Adsorbed layer on the checkerboard lattice, with V₁, V₂, V₄ and W

The infinite checkerboard lattice consists of the integer points (x, y) with x + y odd, with metric R² = x² + y². Only symmetries that also keep the grid of points with x and y both even count. Each site has an occupation n = 0 or 1, and H = Σ V nᵢnⱼ + Σ W nᵢnⱼnₖ, counting each pair once, with couplings labelled by symmetry class. The particles model adatoms on the bridge sites of an fcc(100) face, ignoring any lower symmetry of the substrate. W acts on every image of the right triangle (1,0), (0,1), (2,1) (2 per site).

class | R² | example | pairs per site
1 | 2 | (1,0) to (0,1) | 2
2 | 4 | (−1,0) to (1,0) | 1
4 | 10 | (3,0) to (0,1) | 4

Bound the least energy per site E₀ at each coverage θ from 0 to 1, for (V₁, V₂, V₄, W) = (5, −2, 2, −2), (8, 2, 1, −2), (8, 1, −1, 2), (6, 3, −1, 1), (5, 2, 1, 1), (6, 4, −2, 1), (6, 3, −2, −1), (5, −2, 2, 2), (6, 1, −1, −2) and (−6, 3, 5, 1).

With spatial averages θ = ⟨n⟩, P = ⟨nᵢnⱼ⟩ and T = ⟨nᵢnⱼnₖ⟩, the energy per site is E = 2V₁P₁ + V₂P₂ + 4V₄P₄ + 2WT. An inequality that holds in every state of a small cluster can be averaged over all the cluster's symmetry images. That makes it a linear constraint on these moments in any configuration, periodic or not. Below, a, b, c, … are the values on a cluster's sites, in order, and brackets give the classes of their pairs. Coexisting domains of two structures attain the chord between their points (θ, E). Kanamori's method proves a chord to be E₀ by writing E minus the chord as a sum of nonnegative terms.

For (5, −2, 2, −2), E = 10P₁ − 2P₂ + 8P₄ − 4T. A search of periodic cells suggests these structures, with moments (θ, P₁, P₂, P₄, T):
I: the empty lattice; (0, 0, 0, 0, 0); E = 0
II: particles only where x ≡ 1 mod 2 (2-site cell); (1/2, 0, 1/2, 0, 0); E = −1
III: the full lattice; (1, 1, 1, 1, 1); E = 12

On the pair a (−1,0), b (1,0) [in class 2], L₁ = ⟨b(1−a)⟩ = θ − P₂ ≥ 0.
On the right triangle a (1,0), b (0,1), c (2,1) [ab, ac in class 1; abc in T], ⟨ab(1−c) + ac(1−b)⟩ = 2P₁ − 2T, so L₂ = P₁ − T ≥ 0.
Chord I–II is exact, as E + 2θ = 2L₁ + 4L₂ + 6P₁ + 8P₄ ≥ 0.
On (3,0), (0,1) [in class 4], L₃ = ⟨(1−a)(1−b)⟩ = 1 − 2θ + P₄ ≥ 0.
On (1,0), (0,1) [in class 1], L₄ = ⟨(1−a)(1−b)⟩ = 1 − 2θ + P₁ ≥ 0.
Chord II–III is exact, as E − (26θ − 14) = 2L₁ + 4L₂ + 8L₃ + 6L₄ ≥ 0.

So at chemical potential μ the ground state has θ = 1/2 for −2 < μ < 26. A linear program at fixed θ also bounds E₀, starting from the range that the one-site moment leaves each term alone (Fréchet's inequalities). The table gives its bound at the θ of II as larger clusters are admitted, and the gap there, relative to the 9/2 by which II beats a random arrangement with the same θ, which has E = 7/2.

θ | 1/2 | gap
each term alone (Fréchet) | −3 | 44%
plus L on ≤ 3 sites | −1 | 0

For (8, 2, 1, −2), E = 16P₁ + 2P₂ + 4P₄ − 4T. The candidates are:
I: θ = 0, E = 0
IV: particles only at (1,0), with periods (2,2), (2,−2) (4-site √2×√2 cell); (1/4, 0, 0, 0, 0); E = 0
II: θ = 1/2, E = 1
V: vacancies only where y ≡ 1 mod 4 (4-site cell); (3/4, 1/2, 1/2, 1/2, 1/2); E = 9
III: θ = 1, E = 18

Chord I–IV is exact, as E = 4L₂ + 12P₁ + 2P₂ + 4P₄ ≥ 0.
On the square a (0,−1), b (−1,0), c (1,0), d (0,1) [ab, ac, bd, cd in class 1; ad, bc in 2], the integer N = a+b+c+d has ⟨N⟩ = 4θ and ⟨N²⟩ = 4θ + 8P₁ + 4P₂, so (N−1)(N−2) ≥ 0 gives L₅ = 1 − 4θ + 4P₁ + 2P₂ ≥ 0.
Chord IV–II is exact, as E − (4θ − 1) = 4L₂ + L₅ + 8P₁ + 4P₄ ≥ 0.
On the sites of L₅, N = a+b+c+d has ⟨N⟩ = 4θ and ⟨N²⟩ = 4θ + 8P₁ + 4P₂, so (N−2)(N−3) ≥ 0 gives L₆ = 3 − 8θ + 4P₁ + 2P₂ ≥ 0.
Chord II–V is exact, as E − (32θ − 15) = 4L₂ + 4L₃ + 8L₄ + L₆ ≥ 0.
On the sites of L₁, L₇ = ⟨(1−a)(1−b)⟩ = 1 − 2θ + P₂ ≥ 0.
Chord V–III is exact, as E − (36θ − 18) = 4L₂ + 4L₃ + 12L₄ + 2L₇ ≥ 0.
So θ = 1/4 for 0 < μ < 4, θ = 1/2 for 4 < μ < 32 and θ = 3/4 for 32 < μ < 36. At θ = 1/2 the linear program's bound, with Fréchet's inequalities always kept, drops from 1 to −1 without L₂. No other single L matters there.

For (8, 1, −1, 2), E = 16P₁ + P₂ − 4P₄ + 4T. The candidates are:
I: θ = 0, E = 0
VI: particles only where 3x + y ≡ 1 mod 8 (8-site cell); (1/4, 0, 0, 1/8, 0); E = −1/2
VII: particles only where y ≡ 0 mod 3 (6-site cell); (1/3, 0, 1/6, 1/6, 0); E = −1/2
II: θ = 1/2, E = 1/2
VIII: vacancies only where y ≡ 0 mod 3 (6-site cell); (2/3, 1/3, 1/2, 1/2, 1/6); E = 9/2
IX: vacancies only where 3x + y ≡ 1 mod 8 (8-site cell); (3/4, 1/2, 1/2, 5/8, 1/4); E = 7
III: θ = 1, E = 17

On a (0,−1), b (1,0), c (3,0), d (0,1) [ab, bd in 1; ad, bc in 2; ac, cd in 4], N = a+b−c+d has ⟨N⟩ = 2θ and ⟨N²⟩ = 4θ + 4P₁ − 4P₄, so N(N−1) ≥ 0 gives L₈ = θ + 2P₁ − 2P₄ ≥ 0.
Chord I–VI is exact, as E + 2θ = 2L₈ + 12P₁ + P₂ + 4T ≥ 0.
Chord VI–VII is exact, as E + 1/2 = (1/2)L₅ + 2L₈ + 10P₁ + 4T ≥ 0.
On (1,0), (3,0), (0,1) [ac in 1; ab in 2; bc in 4], (a−b+c)(a−b+c−1) ≥ 0 gives L₉ = θ + P₁ − P₂ − P₄ ≥ 0.
Chord VII–II is exact, as E − (6θ − 5/2) = (5/2)L₅ + 4L₉ + 2P₁ + 4T ≥ 0.
On the square a (1,0), b (0,1), c (2,1), d (1,2), add these lines, whose means follow the arrows:
  −(a + b + c + d) → −4θ
  abc + abd + acd + bcd → 4T
Over 2⁴ states the least sum is −2, so L₁₀ = 1 − 2θ + 2T ≥ 0.
Chord II–VIII is exact, as E − (24θ − 23/2) = 2L₄ + (5/2)L₆ + 4L₉ + 2L₁₀ ≥ 0.
On the sites of L₈, N = a+b−c+d has ⟨N⟩ = 2θ and ⟨N²⟩ = 4θ + 4P₁ − 4P₄, so (N−1)(N−2) ≥ 0 gives L₁₁ = 1 − θ + 2P₁ − 2P₄ ≥ 0.
Chord VIII–IX is exact, as E − (30θ − 31/2) = 10L₄ + (1/2)L₆ + 2L₁₀ + 2L₁₁ ≥ 0.
On the sites of L₂, L₁₂ = ⟨a(1−b)(1−c)⟩ = θ − 2P₁ + T ≥ 0.
Chord IX–III is exact, as E − (40θ − 23) = 20L₄ + L₇ + 2L₁₁ + 4L₁₂ ≥ 0.
So θ = 1/4 for −2 < μ < 0, θ = 1/3 for 0 < μ < 6, θ = 1/2 for 6 < μ < 24, θ = 2/3 for 24 < μ < 30 and θ = 3/4 for 30 < μ < 40. At θ = 1/2 the linear program's bound drops from 1/2 to −1/2 without L₉. No other single L matters there.

For (6, 3, −1, 1), E = 12P₁ + 3P₂ − 4P₄ + 2T. The candidates are:
I: θ = 0, E = 0
VI: θ = 1/4, E = −1/2
VII: θ = 1/3, E = −1/6
X: particles only where 3x + y ≡ 1, 3 mod 8 (8-site cell); (1/2, 1/8, 1/4, 3/8, 0); E = 3/4
VIII: θ = 2/3, E = 23/6
IX: θ = 3/4, E = 11/2
III: θ = 1, E = 13

Chord I–VI is exact, as E + 2θ = 2L₈ + 8P₁ + 3P₂ + 2T ≥ 0.
Chord VI–VII is exact, as E − (4θ − 3/2) = (3/2)L₅ + 2L₈ + 2P₁ + 2T ≥ 0.
Chord VII–X is exact, as E − ((11/2)θ − 2) = 2L₅ + (3/2)L₈ + L₉ + 2T ≥ 0.
Chord X–VIII is exact, as E − ((37/2)θ − 17/2) = 2L₆ + L₉ + L₁₀ + (3/2)L₁₁ ≥ 0.
Chord VIII–IX is exact, as E − (20θ − 19/2) = 2L₄ + (3/2)L₆ + L₁₀ + 2L₁₁ ≥ 0.
Chord IX–III is exact, as E − (30θ − 17) = 12L₄ + 3L₇ + 2L₁₁ + 2L₁₂ ≥ 0.
So θ = 1/4 for −2 < μ < 4, θ = 1/3 for 4 < μ < 11/2, θ = 1/2 for 11/2 < μ < 37/2, θ = 2/3 for 37/2 < μ < 20 and θ = 3/4 for 20 < μ < 30. At θ = 1/2 the linear program's bound drops from 3/4 to 1/2 without L₉. No other single L matters there.

For (5, 2, 1, 1), E = 10P₁ + 2P₂ + 4P₄ + 2T. The candidates are:
I: θ = 0, E = 0
IV: θ = 1/4, E = 0
II: θ = 1/2, E = 1
XI: vacancies only at (1,0), with periods (2,2), (2,−2) (4-site √2×√2 cell); (3/4, 1/2, 1/2, 1/2, 1/4); E = 17/2
III: θ = 1, E = 18

Chord I–IV is exact, as E = 10P₁ + 2P₂ + 4P₄ + 2T ≥ 0.
Chord IV–II is exact, as E − (4θ − 1) = L₅ + 6P₁ + 4P₄ + 2T ≥ 0.
Chord II–XI is exact, as E − (30θ − 14) = 4L₃ + 6L₄ + L₆ + L₁₀ ≥ 0.
Chord XI–III is exact, as E − (38θ − 20) = 4L₃ + 14L₄ + 2L₇ + 2L₁₂ ≥ 0.
So θ = 1/4 for 0 < μ < 4, θ = 1/2 for 4 < μ < 30 and θ = 3/4 for 30 < μ < 38.

For (6, 4, −2, 1), E = 12P₁ + 4P₂ − 8P₄ + 2T. The candidates are:
I: θ = 0, E = 0
VI: θ = 1/4, E = −1
X: θ = 1/2, E = −1/2
IX: θ = 3/4, E = 7/2
III: θ = 1, E = 10

Chord I–VI is exact, as E + 4θ = 4L₈ + 4P₁ + 4P₂ + 2T ≥ 0.
On (0,−1), (3,0), (0,1) [ac in 2; ab, bc in 4], (a−b+c)(a−b+c−1) ≥ 0 gives L₁₃ = θ + P₂ − 2P₄ ≥ 0.
Chord VI–X is exact, as E − (2θ − 3/2) = (3/2)L₅ + 3L₈ + L₁₃ + 2T ≥ 0.
Chord X–IX is exact, as E − (16θ − 17/2) = (3/2)L₆ + L₁₀ + 3L₁₁ + L₁₃ ≥ 0.
Chord IX–III is exact, as E − (26θ − 16) = 8L₄ + 4L₇ + 4L₁₁ + 2L₁₂ ≥ 0.
So θ = 1/4 for −4 < μ < 2, θ = 1/2 for 2 < μ < 16 and θ = 3/4 for 16 < μ < 26. At θ = 1/2 the linear program's bound drops from −1/2 to −1 without L₁₃. No other single L matters there.

For (6, 3, −2, −1), E = 12P₁ + 3P₂ − 8P₄ − 2T. The candidates are:
I: θ = 0, E = 0
VI: θ = 1/4, E = −1
X: θ = 1/2, E = −3/4
XII: vacancies only at (3,0), (−2,1), (0,1), (3,2), with periods (4,4), (4,−4) (16-site 2√2×2√2 cell); (3/4, 1/2, 1/2, 5/8, 3/8); E = 7/4
III: θ = 1, E = 5

Chord I–VI is exact, as E + 4θ = 2L₂ + L₈ + 3L₁₃ + 8P₁ ≥ 0.
On a (1,0), b (−2,1), c (0,1), d (1,2) [ac, cd in 1; ad, bc in a further class 2′, with R² = 4; ab, bd in 4; acd in T], L₁₄ = ⟨ad(1−b) + ac(1−b) + b(1−a)(1−c)(1−d) + cd(1−a)(1−b)⟩ = θ + 2P₁ − 2P₄ − T ≥ 0.
Chord VI–X is exact, as E − (θ − 5/4) = (5/4)L₅ + (3/2)L₈ + (1/2)L₁₃ + 2L₁₄ ≥ 0.
On the parallelogram a (−1,0), b (1,0), c (0,1), d (2,1) [ac, bc, bd in 1; ad in 4; bcd in T], L₁₅ = ⟨(1−b)(1−c)(1−d) + ac(1−d) + d(1−a)(1−c)⟩ = 1 − 2θ + 3P₁ − P₄ − T ≥ 0.
Chord X–XII is exact, as E − (10θ − 23/4) = (3/4)L₆ + (3/2)L₁₁ + (3/2)L₁₃ + 2L₁₅ ≥ 0.
Chord XII–III is exact, as E − (13θ − 8) = 3L₇ + 3L₁₁ + 2L₁₅ ≥ 0.
So θ = 1/4 for −4 < μ < 1, θ = 1/2 for 1 < μ < 10 and θ = 3/4 for 10 < μ < 13. At θ = 1/2 the linear program's bound drops from −3/4 to −1 without L₁₃. No other single L matters there.

For (5, −2, 2, 2), E = 10P₁ − 2P₂ + 8P₄ + 4T. The candidates are:
I: θ = 0, E = 0
II: θ = 1/2, E = −1
XIII: vacancies only where y ≡ 0 mod 4 (4-site cell); (3/4, 1/2, 3/4, 1/2, 1/4); E = 17/2
III: θ = 1, E = 20

Chord I–II is exact, as E + 2θ = 2L₁ + 10P₁ + 8P₄ + 4T ≥ 0.
Chord II–XIII is exact, as E − (38θ − 20) = 2L₁ + 8L₃ + 10L₄ + 2L₁₀ ≥ 0.
Chord XIII–III is exact, as E − (46θ − 26) = 2L₁ + 8L₃ + 18L₄ + 4L₁₂ ≥ 0.
So θ = 1/2 for −2 < μ < 38 and θ = 3/4 for 38 < μ < 46.

For (6, 1, −1, −2), E = 12P₁ + P₂ − 4P₄ − 4T. The candidates are:
I: θ = 0, E = 0
VI: θ = 1/4, E = −1/2
VII: θ = 1/3, E = −1/2
X: θ = 1/2, E = 1/4
V: θ = 3/4, E = 5/2
III: θ = 1, E = 5

Chord I–VI is exact, as E + 2θ = 4L₂ + L₈ + L₁₃ + 6P₁ ≥ 0.
Chord VI–VII is exact, as E + 1/2 = 4L₂ + (1/2)L₅ + 2L₈ + 2P₁ ≥ 0.
On a (−1,0), b (1,0), c (0,1), d (2,1), e (1,2) [ac, bc, bd, ce, de in 1; be, cd in 2′; ad in 4; bcd, bce, cde in T], L₁₆ = ⟨bde(1−c) + (1−b)(1−c)(1−d)(1−e) + 2ac(1−d) + 2d(1−a)(1−c)⟩ = 1 − 2θ + 6P₁ − 2P₄ − 3T ≥ 0.
Chord VII–X is exact, as E − ((9/2)θ − 2) = (2/3)L₅ + (1/2)L₈ + (1/3)L₉ + (4/3)L₁₆ ≥ 0.
On a (−1,0), b (1,0), c (−2,1), d (0,1), e (2,1), f (1,2), add:
  2c − (a + f) − 2(b + d) → −4θ
  2(ad + bd) + be + df + ef → 7P₁
  ab → P₂
  −(ae + bc + cf) → −3P₄
  bf − cd → 0, in class 2′
  −(acd + bde + bef) → −3T
Over 2⁶ states the least sum is −2, so L₁₇ = 2 − 4θ + 7P₁ + P₂ − 3P₄ − 3T ≥ 0.
Chord X–V is exact, as E − (9θ − 17/4) = (1/4)L₆ + (5/2)L₁₅ + (1/2)L₁₇ ≥ 0.
Chord V–III is exact, as E − (10θ − 5) = 2L₄ + L₁₅ + L₁₇ ≥ 0.
So θ = 1/4 for −2 < μ < 0, θ = 1/3 for 0 < μ < 9/2, θ = 1/2 for 9/2 < μ < 9 and θ = 3/4 for 9 < μ < 10.

For (−6, 3, 5, 1), E = −12P₁ + 3P₂ + 20P₄ + 2T. The candidates are:
I: θ = 0, E = 0
XIV: particles only where x − y ≡ 0 mod 3 (6-site cell); (1/3, 1/6, 0, 0, 0); E = −2
XV: particles only where x − y ≡ 1, 3 mod 8 (8-site cell); (1/2, 3/8, 1/4, 1/8, 1/4); E = −3/4
XVI: vacancies only where x − y ≡ 0 mod 3 (6-site cell); (2/3, 1/2, 1/3, 1/3, 1/3); E = 7/3
III: θ = 1, E = 13

On the sites of L₈, N = a−b+c+d has ⟨N⟩ = 2θ and ⟨N²⟩ = 4θ − 4P₁ + 4P₄, so N(N−1) ≥ 0 gives L₁₈ = θ − 2P₁ + 2P₄ ≥ 0.
Chord I–XIV is exact, as E + 6θ = 2L₁₂ + 4L₁₈ + 3P₂ + 12P₄ ≥ 0.
On the sites of L₁₃, (a+b+c−1)(a+b+c−2) ≥ 0 gives L₁₉ = 1 − 3θ + P₂ + 2P₄ ≥ 0.
On a (1,0), b (−2,1), c (0,1), d (1,2), add:
  c − (a + b + d) → −2θ
  −(ac + cd) → −2P₁
  2(ab + bd) → 4P₄
  ad − bc → 0, in class 2′
  acd → T
Over 2⁴ states the least sum is −1, so L₂₀ = 1 − 2θ − 2P₁ + 4P₄ + T ≥ 0.
Chord XIV–XV is exact, as E − ((15/2)θ − 9/2) = (1/2)L₁₂ + 4L₁₈ + 3L₁₉ + (3/2)L₂₀ ≥ 0.
On the sites of L₈, N = a−b+c+d has ⟨N⟩ = 2θ and ⟨N²⟩ = 4θ − 4P₁ + 4P₄, so (N−1)(N−2) ≥ 0 gives L₂₁ = 1 − θ − 2P₁ + 2P₄ ≥ 0.
On a (0,−1), b (−1,0), c (1,0), d (2,1), e (−1,2), f (1,2), add:
  2c − (b + f) − 2(a + d) − 3e → −7θ
  −(ac + cd) → −2P₁
  ef → P₂
  2(ae + de) + af + bd → 6P₄
  be − cf → 0, in class 2′
  ad − ce → 0, in a further class 3, with R² = 8
  cdf → T
Over 2⁶ states the least sum is −3, so L₂₂ = 3 − 7θ − 2P₁ + P₂ + 6P₄ + T ≥ 0.
Chord XV–XVI is exact, as E − ((37/2)θ − 10) = (1/2)L₁₂ + (3/2)L₁₉ + 4L₂₁ + (3/2)L₂₂ ≥ 0.
Chord XVI–III is exact, as E − (32θ − 19) = 12L₃ + 3L₇ + 2L₁₂ + 4L₂₁ ≥ 0.
So θ = 1/3 for −6 < μ < 15/2, θ = 1/2 for 15/2 < μ < 37/2 and θ = 2/3 for 37/2 < μ < 32. At θ = 1/2 the linear program's bound drops from −3/4 to −1 without L₁₂ and −1 without L₁₉. No other single L matters there.

The searches whose results were kept took 0.9 s.